Sums of squares for a spin-½ chain with XIX, YYZ and Z terms

Each site n ∈ ℤ has a spin ½, with Pauli matrices Xₙ, Yₙ, Zₙ, and

H = Σₙ [−XₙXₙ₊₂ + YₙYₙ₊₁Zₙ₊₂ + Zₙ].

Bound the ground-state energy per site, e, by writing H as a constant plus squares.

Bounds are rounded outwards (lower ones down, upper ones up), but values after ≈ are rounded to the nearest. Gaps come from the printed numbers.

Term by term, e ≥ −3. Anticommuting terms do better, with a term shared among its translates where that helps: (−X₁X₃ + 0.5Y₂Y₃Z₄ + 0.5Y₃Y₄Z₅ + Z₃)² = 2.5, so e ≥ −√2.5 ≥ −1.582.

A square A†A has a nonnegative mean, and a Pauli string's lies in [−1, 1]. Write ≃ for equality once summed over translates.
A = 3 + 2Z₃ − 2X₁X₃ + Y₂Y₃Z₄ + Y₃Y₄Z₅ has A†A = 19 + 12Z₃ − 12X₁X₃ + 6Y₂Y₃Z₄ + 6Y₃Y₄Z₅ ≃ 19 + 12Z₁ − 12X₁X₃ + 12Y₁Y₂Z₃.
The summand of H is then ≃ (1/12) A†A − 19/12, so e ≥ −19/12 ≈ −1.5833. That does no better than the anticommuting sets.

Matrix-product states of bond dimension χ give e ≤ −1.428 (χ = 2), −1.448 (χ = 4), −1.455 (χ = 8) and −1.456 (χ = 16 to 32). The best product state found has −1.250, which puts the correlation energy at about 0.206. Gaps to −1.456 below are fractions of that.

A semidefinite program finds the best squares built from all strings, of limited length, in a window of sites, with leftover terms of H bounded by their size:

most factors | most sites spanned | window | strings | e ≥ | gap | time
1 | 1 | 4 | 13 | −2.415 | 466% | 0.02 s
1 | 1 | 12 | 37 | −2.318 | 418% | 0.03 s
2 | 2 | 4 | 40 | −1.679 | 108% | 0.03 s
2 | 2 | 10 | 112 | −1.629 | 84% | 0.2 s
2 | 3 | 6 | 100 | −1.544 | 43% | 0.1 s
3 | 3 | 4 | 112 | −1.673 | 105% | 0.09 s
3 | 3 | 6 | 208 | −1.524 | 33% | 0.8 s
2 | 3 | 10 | 184 | −1.520 | 31% | 0.6 s
3 | 3 | 8 | 304 | −1.491 | 17% | 4 s
3 | 4 | 6 | 397 | −1.524 | 33% | 3 s

So −1.491 ≤ e ≤ −1.456. The lower bound comes from the row (3, 3, 8), by a separate certificate that is not printed. The row (2, 3, 10) falls from −1.520 to −1.582 when the squares may not use Yₙ anywhere, −1.556 without Xₙ, −1.553 without YₙZₙ₊₁, −1.552 without YₙZₙ₊₂, −1.550 without XₙZₙ₊₂, −1.524 without XₙZₙ₊₁, −1.524 without ZₙXₙ₊₁ and −1.521 without YₙXₙ₊₁. Other strings, which it uses no more than these, were not tested.

uncertified mean | best row's optimum | trial state
XₙXₙ₊₂ | 0.549 | 0.455
YₙYₙ₊₁Zₙ₊₂ | −0.323 | −0.327
Zₙ | −0.618 | −0.674